Bounds on the spin states of a linear bridge between formally e_g² and e_g³ ions

The cluster has five orbitals and seven electrons, with model parameters in eV:
- ion A: orbitals z² and x²−y² at ε = −4.4, with z² raised by 1; U = 5, J = 0.8
- ligand L: orbital z at ε = −4; U = 4
- ion B: orbitals z² and x²−y² at ε = −7.5, with z² raised by 1; U = 5, J = 0.8
Each atom has Σ εᵢnᵢ + U Σ nᵢ↑nᵢ↓, plus Kanamori's (U − 5J/2)nᵢnⱼ − 2J Sᵢ·Sⱼ + J(c†ᵢ↑c†ᵢ↓cⱼ↓cⱼ↑ + h.c.) for each pair of its orbitals. The hopping −t Σσ (c†ᵢσ cⱼσ + h.c.) has t = 1 for A(z²)–L(z) and B(z²)–L(z).

E(S) is this finite model's lowest energy with total spin S, measured from −19.7 eV, the rounded minimum without hopping. Which spin is lowest, and how much of the Hilbert space does a proof need?

Bounds are rounded outwards (lower ones down, upper ones up, after a tiny safety margin that can shift even round values). Differences and percentages come from the printed numbers.

Write n(s) for an atom with n electrons and spin s. The atomic multiplets used below are
- A: 1(1/2) at −4.4; 2(1) at −5.2; 2(0) at −3.6; 3(1/2) at −0.2
- L: 0(0) at 0; 1(1/2) at −4; 2(0) at −4
- B: 2(0) at −10.281 and −7.719; 3(1/2) at −10.5; 4(0) at −6

Sort the states of spin S into classes by the multiplet on each atom. If a state's parts have lengths xₖ, then ⟨H⟩ ≥ Σ fₖxₖ² − 2Σ τₖₗxₖxₗ, where fₖ is class k's atomic energy and τₖₗ, for l < k, is the norm of the hopping between two classes. So this comparison matrix's lowest eigenvalue bounds E(S) from below. H also conserves the parity of the electron count in each of {A(z²), L(z), B(z²)}, A(x²−y²) and B(x²−y²), so each parity sector can have its own matrix, and E(S) is at least the least of their bounds. Numerically a lowest state lies in (even, odd, even) for S = 1/2 and 3/2. There the matrix has nine classes for S = 1/2 and three classes for S = 3/2.

class | A L B | f | τ to earlier rows, S = 1/2 | τ to earlier rows, S = 3/2 | x² at the bound, S = 1/2 | true weight
1 | 2(1) 2(0) 3(1/2) | 0 | – | – | 0.885 | 0.911
2 | 2(0) 2(0) 3(1/2) | 1.6 | – | no such state | 0.014 | 0.0001
3 | 2(1) 1(1/2) 4(0) | 4.5 | 1.00 to 1 | 1.00 to 1 | 0.045 | 0.046
4 | 3(1/2) 1(1/2) 3(1/2) | 5 | 1.00 to 1, 1.00 to 2 | 1.00 to 1 | 0.048 | 0.038
5 | 3(1/2) 2(0) 2(0) | 5.219 | 1.33 to 4 | no such state | 0.003 | 0.002
6 | 1(1/2) 2(0) 4(0) | 5.3 | 1.22 to 3 | no such state | 0.002 | 0.002
7 | 2(0) 1(1/2) 4(0) | 6.1 | 1.00 to 2, 0.707 to 6 | no such state | 0.0008 | 0.0001
8 | 3(1/2) 2(0) 2(0) | 7.781 | 0.468 to 4 | no such state | 0.0002 | 0.0001
9 | 3(1/2) 0(0) 4(0) | 13.5 | 1.22 to 3, 1.41 to 4, 0.707 to 7 | no such state | 0.002 | 0.001

With their entries unrounded, the matrices' lowest eigenvalues are at least −0.459 and −0.391. Next, keep all states below a cut in f. Alone they give an upper bound. Keeping their coupling to the rest, whose own block is replaced by floors from its comparison matrix, gives a lower bound. For S = 1/2 the cuts keep 1, 6, 23, 30 and 39 of 40 states. The last row is a verified diagonalization, and the others took 0.1 s in all.

method | E(1/2) | E(3/2)
classes by charge alone | ≥ −0.744 | ≥ −0.444
classes by multiplet | ≥ −0.459 | ≥ −0.391
classes by multiplet and parity | ≥ −0.459 | ≥ −0.391
cut at 1 eV | [−0.459, 0.001] | [−0.391, 0.001]
cut at 3 eV | [−0.459, 0.001] | [−0.391, 0.001]
cut at 6 eV | [−0.429, −0.408] | [−0.391, −0.390]
cut at 10 eV | [−0.428, −0.409] | [−0.391, −0.390]
cut at 16 eV | [−0.428, −0.427] | [−0.391, −0.390]
all states | [−0.4279, −0.4278] | [−0.3901, −0.3900]

For S = 1/2 the multiplet bound in the sector shown misses the last row's upper end by 0.0312 eV, or 7.3% of |E(1/2)|, which measures the gain from hopping. Making the true state's couplings between classes all negative changes nothing, so the slack comes from its parts not attaining the norms and floors. The ground state is a doublet, and the quartet is 37.7 to 37.9 meV higher. Given its upper bound, the rows down to classes by multiplet already exclude the other spin shown.

With every hopping scaled, the bound by multiplet and parity and a numerical eigenvector give these brackets.

factor | E(1/2) | E(3/2) | width/|E(1/2)|
0.25 | [−0.02655, −0.02641] | [−0.02625, −0.02624] | 0.53%
0.5 | [−0.1080, −0.1059] | [−0.10330, −0.10329] | 2.0%
1.5 | [−1.099, −0.971] | [−0.81087, −0.81086] | 13%
2 | [−2.014, −1.729] | [−1.32017, −1.32016] | 16%